An angle-dependent inverse-square term in three dimensions

(a) In polar coordinates in three dimensions, let K = −∇² + 4r² + V(θ)/r² with V = 1 − cos θ (ħ²/2m = 1). Decide whether K is bounded below on states with L_z = 1, and if so enclose its lowest energy E₀ there.
(b) As in (a), with V = 1 − 4 cos θ.
(c) As in (a), with V = 1 − 16 cos θ.

Bounds are rounded outwards (lower ones down, upper ones up). Gaps and percentages come from the rounded numbers as printed.

(a) Let Λ be the lowest level with L_z = 1 of the angular operator H = L² + V. The radial problem has Λ/r², so by Hardy's inequality K is bounded below in this sector if Λ > −1/4, and not if Λ < −1/4. Writing ψ = f(θ) sin θ e^(iϕ) turns H into −Δ + V on f, where Δf = f″ + 3f′ cot θ, with weight sin³θ, and V gains the constant 2. With c = cos θ ∈ [−1, 1] and the constant 2 included, V = 3 − c.

For real W(θ), integrating ‖f′ + Wf‖² by parts gives H = A†A + U, with A = d/dθ + W and U = V + div W − W², where div W = W′ + 3W cot θ. As A†A ≥ 0, Λ ≥ inf U, and a number lies under U if the difference can be written with no negative term. With W = a sin θ, U = a²c² + (4a − 1)c + 3 − a², and inf U is largest near a = 0.246. For W = (1/4) sin θ,
  div W = c and W² = 1/16 − c²/16
  U = c²/16 + 47/16
  U − 47/16 = c²/16 ≥ 0
so Λ ≥ 47/16 = 2.9375.

Take f = 1 + c/4, so that f′ = −(1/4) sin θ. Averaging over the normalized measure, ⟨cⁿ⁺²⟩/⟨cⁿ⟩ = (n + 1)/(n + 5) and odd moments vanish, so ⟨c²⟩ = 1/5. Then
  norm = ⟨c²/16 + c/2 + 1⟩ = 1/80 + 1 = 81/80
  kinetic = ⟨−c²/16 + 1/16⟩ = −1/80 + 1/16 = 1/20
  potential = ⟨−c³/16 − 5c²/16 + c/2 + 3⟩ = −1/16 + 3 = 47/16
and Λ ≤ (1/20 + 47/16)/(81/80) = 239/81 < 2.95062.

So K is bounded below in this sector. Its Friedrichs extension has E₀ = 4(1 + √(Λ + 1/4)), which increases with Λ: E₀ ≥ 4(1 + √(51/16)) = 4 + √51 > 11.14142 and E₀ ≤ 4(1 + √(1037/324)) = 4 + 2√1037/9 < 11.15611.

So 11.14142 ≤ E₀ ≤ 11.15611, a gap of 0.13% of E₀ itself. Numerically (uncertified) E₀ ≈ 11.155791. On the same scale the lower bound misses it by 0.13%, and the upper by 0.0029%.

(b) With c = cos θ ∈ [−1, 1] and the constant 2 included, V = 3 − 4c.

With W = (bc + a) sin θ, U = b²c⁴ + 2abc³ + (a² − b² + 5b)c² + (−2ab + 4a − 4)c − a² − b + 3, and inf U is largest near a = 0.929 and b = −0.117. For W = (15/16 − c/8) sin θ,
  div W = −5c²/8 + 15c/4 + 1/8 and W² = −c⁴/64 + 15c³/64 − 221c²/256 − 15c/64 + 225/256
  U = c⁴/64 − 15c³/64 + 61c²/256 − c/64 + 575/256
  U − 449/200 = (c − 1/30)²[(1 − c)(209/960 − c/64) + 1/200] + (457/540000 − 7c/13500) ≥ 0
so Λ ≥ 449/200 = 2.245.

Take f = 1 + c + c²/3, so that f′ = (−2c/3 − 1) sin θ. Averaging over the normalized measure, ⟨cⁿ⁺²⟩/⟨cⁿ⟩ = (n + 1)/(n + 5) and odd moments vanish, so ⟨c²⟩ = 1/5 and ⟨c⁴⟩ = 3/35. Then
  norm = ⟨c⁴/9 + 2c³/3 + 5c²/3 + 2c + 1⟩ = 1/105 + 1/3 + 1 = 47/35
  kinetic = ⟨−4c⁴/9 − 4c³/3 − 5c²/9 + 4c/3 + 1⟩ = −4/105 − 1/9 + 1 = 268/315
  potential = ⟨−4c⁵/9 − 7c⁴/3 − 14c³/3 − 3c² + 2c + 3⟩ = −1/5 − 3/5 + 3 = 11/5
and Λ ≤ (268/315 + 11/5)/(47/35) = 961/423 < 2.2719.

So K is bounded below in this sector. Its Friedrichs extension has E₀ = 4(1 + √(Λ + 1/4)), which increases with Λ: E₀ ≥ 4(1 + √(499/200)) = 4 + √998/5 > 10.3182 and E₀ ≤ 4(1 + √(4267/1692)) = 4 + 2√200549/141 < 10.3522.

So 10.3182 ≤ E₀ ≤ 10.3522, a gap of 0.33% of E₀ itself. Numerically (uncertified) E₀ ≈ 10.34962. On the same scale the lower bound misses it by 0.30%, and the upper by 0.025%.

(c) With c = cos θ ∈ [−1, 1] and the constant 2 included, V = 3 − 16c.

With W = (bc + a) sin θ, U = b²c⁴ + 2abc³ + (a² − b² + 5b)c² + (−2ab + 4a − 16)c − a² − b + 3, and inf U is largest near a = 2.67 and b = −0.477. For W = (8/3 − 7c/15) sin θ,
  div W = −7c²/3 + 32c/3 + 7/15 and W² = −49c⁴/225 + 112c³/45 − 517c²/75 − 112c/45 + 64/9
  U = 49c⁴/225 − 112c³/45 + 114c²/25 − 128c/45 − 164/45
  U + 127/30 = (c − 1/2)²[(1 − c)(154/75 − 49c/225) + 787/5940] + (361/7425)(c − 71/76)² ≥ 0
so Λ ≥ −127/30 > −4.24.

Take f = 1 + 4c + 4c², so that f′ = (−8c − 4) sin θ. Averaging over the normalized measure, ⟨cⁿ⁺²⟩/⟨cⁿ⟩ = (n + 1)/(n + 5) and odd moments vanish, so ⟨c²⟩ = 1/5 and ⟨c⁴⟩ = 3/35. Then
  norm = ⟨16c⁴ + 32c³ + 24c² + 8c + 1⟩ = 48/35 + 24/5 + 1 = 251/35
  kinetic = ⟨−64c⁴ − 64c³ + 48c² + 64c + 16⟩ = −192/35 + 48/5 + 16 = 704/35
  potential = ⟨−256c⁵ − 464c⁴ − 288c³ − 56c² + 8c + 3⟩ = −1392/35 − 56/5 + 3 = −1679/35
and Λ ≤ (704/35 − 1679/35)/(251/35) = −975/251 < −3.88.

So −4.24 ≤ Λ ≤ −3.88, a gap of 9.2% of Λ's distance from the Hardy limit (3.92). Numerically (uncertified) Λ ≈ −4.166. On the same scale the lower bound misses it by 1.9%, and the upper by 7.3%. As Λ < −1/4, K is unbounded below: shrinking a state sends its energy to −∞.